Exactly solvable pieces for the spin-1/2 Heisenberg model on the pendant-spin triangular lattice, J = (1, −1/2)

Spins 1/2 sit on the infinite triangular lattice with one extra site hanging from every site. Its 2D cell has two sites (A, B), and A(1,0) is A shifted by (1,0) cells. Each cell's four bonds form two symmetry classes:
class 1, J₁ = 1: A–A(1,0), A–A(0,1), A–A(1,−1) (making a connected net)
class 2, J₂ = −1/2: A–B (to the pendant sites, making dimers)
H = Σ J Sᵢ·Sⱼ counts each bond once, with ħ = 1. Bound the ground-state energy per site, e.

Decimal bounds are rounded outwards (lower ones down, upper ones up). Gaps and percentages come from the printed numbers.

Let cₖ be the mean of ⟨S·S⟩ over class k. The classes have 3/2 and 1/2 bonds per site, so e = (3/2)c₁ − (1/4)c₂. An operator inequality on a small piece, averaged over its symmetry copies, constrains c₁ and c₂ in any state. Minimizing e under such constraints gives a lower bound. A piece's sites are numbered as listed, and a sum of spins shares its letter with its quantum number.

Single bonds allow −3/4 ≤ c₁, c₂ ≤ 1/4, so e ≥ −19/16, with the optimum c = (−3/4, 1/4).

Stars.
(a) On the six-arm star {A, A(1,0), A(−1,0), A(0,1), A(0,−1), A(1,−1), A(−1,1)}, K = S₂+…+S₇ and T = S₁+K give S₁·K = (1/2)T(T+1) − (1/2)K(K+1) − 3/8, with minimum −2 at (K, T) = (3, 5/2) (next −3/2 at (2, 3/2), then −1 at (1, 1/2)). Its six bonds of class 1 give 6c₁ ≥ −2, which the last optimum's −9/2 violates.
By c₂ ≤ 1/4 and (a), e = (1/4)(−c₂) + (1/4)(6c₁) ≥ −1/16 − 1/2 = −9/16, now at c = (−1/3, 1/4).

Simplices.
(b) On the triangle {A, A(1,0), A(0,1)}, T = S₁+S₂+S₃ gives S₁·S₂ + S₁·S₃ + S₂·S₃ = (1/2)T(T+1) − 9/8, with minimum −3/4 at T = 1/2 (next 3/4 at 3/2). Its three bonds of class 1 give 3c₁ ≥ −3/4, which the last optimum's −1 violates.
By c₂ ≤ 1/4 and (b), e = (1/4)(−c₂) + (1/2)(3c₁) ≥ −1/16 − 3/8 = −7/16, now at c = (−1/4, 1/4).

Complete multipartite pieces.
(c) On the square {A, A(1,0), A(0,1), A(1,−1)} (opposite corners first), K = S₁+S₂, L = S₃+S₄ and T = K+L give K·L = (1/2)T(T+1) − (1/2)L(L+1) − (1/2)K(K+1), with minimum −2 at (K, L, T) = (1, 1, 0) (next −1 at (1, 1, 1)). Its four bonds of class 1 give 4c₁ ≥ −2, which the last optimum's −1 satisfies.
They gain nothing, as c = (−1/4, 1/4) still satisfies the one inequality kept for these pieces.

Pieces with weighted inner bonds.
(d) On the three-triangle windmill {A, A(1,0), A(0,1), A(−1,0), A(−1,1), A(0,−1), A(1,−1)}, K = S₂+S₃, L = S₄+S₅, M = S₆+S₇, N = K+L+M and T = S₁+N give 2S₁·N + S₆·S₇ + S₄·S₅ + S₂·S₃ = T(T+1) − N(N+1) + (1/2)M(M+1) + (1/2)L(L+1) + (1/2)K(K+1) − 3, with minimum −13/4 at (K, L, M, N, T) = (0, 0, 1, 1, 1/2), (0, 1, 1, 2, 3/2) and (1, 1, 1, 3, 5/2) (next −9/4), up to swapping like groups of sites. Its nine bonds of class 1, counted with their weights, give 15c₁ ≥ −13/4, which the last optimum's −15/4 violates.
By c₂ ≤ 1/4 and (d), e = (1/4)(−c₂) + (1/10)(15c₁) ≥ −1/16 − 13/40 = −31/80, now at c = (−13/60, 1/4).

Trial states give upper bounds.
Point the spins in a plane, with A at 0°, B at 0°, and turn them by 120° and 240° per cell along the two axes. Then c₁ = (1/4)cos 120° and c₂ = (1/4)cos 0°, so e ≤ −1/4 = −0.25.
Put the whole cell up, reversing with each step along the second axis. Then 2 of 3 and 0 of 1 bonds are antiparallel, so c = (−1/12, 1/4) and e ≤ −3/16 = −0.1875.
On each antiparallel bond, with i up and j down, now apply exp(−2iθ SˣᵢSʸⱼ), and write s = sin θ, u = cos θ. These gates commute, and a partner of spin S shortens a site's mean spin by u^(2S). Summing 2S over a site's partners gives m = 4 (A) and 0 (B). With g = uᵐ⁻¹, a gated bond's ⟨S·S⟩ is multiplied by gᵢgⱼ + s(gᵢ + gⱼ), and any other's by u^(2S) for each partner that its ends don't share:
  c₁ = (1/12)u⁴ − (1/6)u⁶ − (1/3)su³
  c₂ = (1/4)u⁴
At s = 0.3, c ≈ (−0.1434, 0.2070) and e ≤ −0.2668.
Or isolate the braced square {A, A(1,0), A(0,1), A(1,−1)}, repeated by (2,−2) and (1,1), and leave the other four spins unpolarized. Rotation-averaged ground states make all other bonds vanish. On {A, A(1,0), A(0,1), A(1,−1)}, K = S₃+S₄ and T = S₁+S₂+K give S₁·S₂ + S₁·K + S₂·K = (1/2)T(T+1) − (1/2)K(K+1) − 3/4, with minimum −7/4 at (K, T) = (1, 0). So e ≤ (−7/4)/8 = −7/32 = −0.21875.

Each row keeps the pieces above it, except in the last column. Gaps run from the exact fractions above to the −0.2668 of the gated state, relative to its magnitude.
pieces added | inequalities kept for these pieces (the strongest for each left side) | e ≥ | gap | e ≥ from these and single bonds
single bonds | 4 | −1.1875 | 345% | −1.1875
stars | 5 | −0.5625 | 111% | −0.5625
simplices | 1 | −0.4375 | 64% | −0.4375
complete multipartite pieces | 1 | −0.4375 | 64% | −0.8125
pieces with weighted inner bonds | 10 | −0.3875 | 45% | −0.3875
The last column also rests on:
  for complete multipartite pieces, e = (1/4)(−c₂) + (3/8)(4c₁) ≥ −1/16 − 3/4 = −13/16
Of the inequalities kept in all rows together, 13 aren't printed above, as no bound in the table needs them.

So −0.3875 ≤ e ≤ −0.2668. The gated state leaves slack 0.0430 in c₂ ≤ 1/4 and 1.0990 in (d). Multiplied by 1/4 and 1/10, that is 9% and 91% of the gap of 0.1207. With e ≤ −0.2668, the inequalities above force −0.217 ≤ c₁ ≤ −0.136; c₂ ≥ −0.233.